12 repelling beads joined by 21 springs

Classical beads a to l move in three dimensions. Each of the springs ab, ai, aj, al, bc, cd, cj, cl, de, dk, dl, ef, fg, fk, fl, gh, gj, gk, hi, ij, ik has the energy r²/2, and each of the 66 pairs of beads adds 1/r, r being their distance. Springs can cross. Enclose the lowest energy E₀.

Bounds are rounded outwards (lower ones down, upper ones up), the best c down, and energies in other dimensions up. Unless stated otherwise, gaps come from the printed bounds.

For any w > 0, 1/r ≥ m(w) − wr²/2 with m = (3/2)w^(1/3), and equality at w = 1/r³. Giving each pair a weight w leaves Σ m(w) plus a quadratic form in the positions, with the matrix Ω = L − L(w), where L is the springs' graph Laplacian and L(w) that of the weights. So Ω ⪰ 0 proves E₀ ≥ Σ m(w).

Equal weights. The degrees are 4, 2, 4, 4, 2, 4, 4, 2, 4, 4, 4, 4, and det(λ − L) = λ(λ − 3)²(λ − 5)(λ² − 9λ + 16)(λ³ − 11λ² + 34λ − 26)². Its lowest nonzero root, 1.1442, must cover the eigenvalue 12w of L(w), so w = 0.09535 and E₀ ≥ 45.22.

Paths. There are 21, 33, 12 pairs at graph distances D = 1, 2, 3. Try w = c/D³. By Cauchy–Schwarz a pair's r² is at most D times the sum of r² along a shortest path, so it loads each spring there by c/D², shared equally among such paths. The loads, divided by c, are
al cj dk fl gj ik: 1 + (13/3)/4 + 2/9 = 2.3056
ai cd fg: 1 + 4/4 + 2/9 = 2.2222
ab bc de ef gh hi: 1 + (7/3)/4 + (5/2)/9 = 1.8611
aj cl dl fk gk ij: 1 + (7/3)/4 + (1/2)/9 = 1.6389
Loads up to 1 keep Ω ⪰ 0, so c ≈ 0.4337. The unrounded c gives m ≈ 1.13544, 0.56772, 0.37848 and E₀ ≥ 47.12. Testing Ω directly allows c = 0.5665, for 51.50.

Free weights. E is convex in the Gram matrix of the beads, so its minimum in 11 dimensions is easy to find, and its unrounded distances give the best w, here rounded down.
pairs | D | r | w | m | r in 3D
ab bc de ef gh hi | 1 | 1.277 | 0.479 | 1.1736 | 1.24–1.28
ai cd fg | 1 | 1.408 | 0.358 | 1.0651 | 1.37–1.44
aj cl dl fk gk ij | 1 | 1.088 | 0.777 | 1.3790 | 0.95–1.12
al cj dk fl gj ik | 1 | 1.482 | 0.307 | 1.0119 | 1.44–1.65
ac df gi | 2 | 1.367 | 0.391 | 1.0969 | 1.23–1.40
ad ag cf ci dg fi | 2 | 2.252 | 0.0875 | 0.6659 | 2.27–2.32
af cg di | 2 | 2.508 | 0.0633 | 0.5978 | 2.51–2.64
ah bd bi ce eg fh | 2 | 2.592 | 0.0574 | 0.5786 | 2.61–2.64
ak ck dj fj gl il | 2 | 2.119 | 0.105 | 0.7077 | 2.02–2.19
bj bl ek el hj hk | 2 | 1.971 | 0.13 | 0.7599 | 1.93–2.11
jk jl kl | 2 | 1.673 | 0.213 | 0.8958 | 1.47–1.67
ae bf bg ch dh ei | 3 | 3.322 | 0.0272 | 0.4511 | 3.34–3.45
be bh eh | 3 | 3.784 | 0.0184 | 0.3960 | 3.79–3.86
bk ej hl | 3 | 3.058 | 0.0349 | 0.4902 | 3.05–3.12
Ω has the diagonal 1.26, 0.541, 1.26, 1.26, 0.541, 1.26, 1.26, 0.541, 1.26, 0.901, 0.901, 0.901, and exact elimination finds only the positive pivots 1.26, 0.326, 0.742, 0.796, 0.252, 0.672, 0.550, 0.01, 0.01, 0.004, 0.003. So E₀ ≥ 53.99. Weights of 14 digits (0.01 s) give 54.01, and with the best of 150 descents in 3D,
54.01 ≤ E₀ ≤ 54.21.

Relative to the upper bound, the gap is 17% with equal weights, 13% with paths, 5.0% with the best c and 0.37% with free weights. The relaxed optimum spans 4 dimensions (numerically), with Σx² = 12.8, 12.8, 0.782, 0.782 along its principal axes. The trial has Σx² = 13.7, 13.1, 1.19. Of the gap, from unrounded values, 28.8% is the quadratic form Ω, and the tangents lose 71.2%, led by the rows of aj (29.8%), al (13.1%) and jk (7.7%). The best energies found in 1D (76.25) and in 2D (54.74) obey the same bound.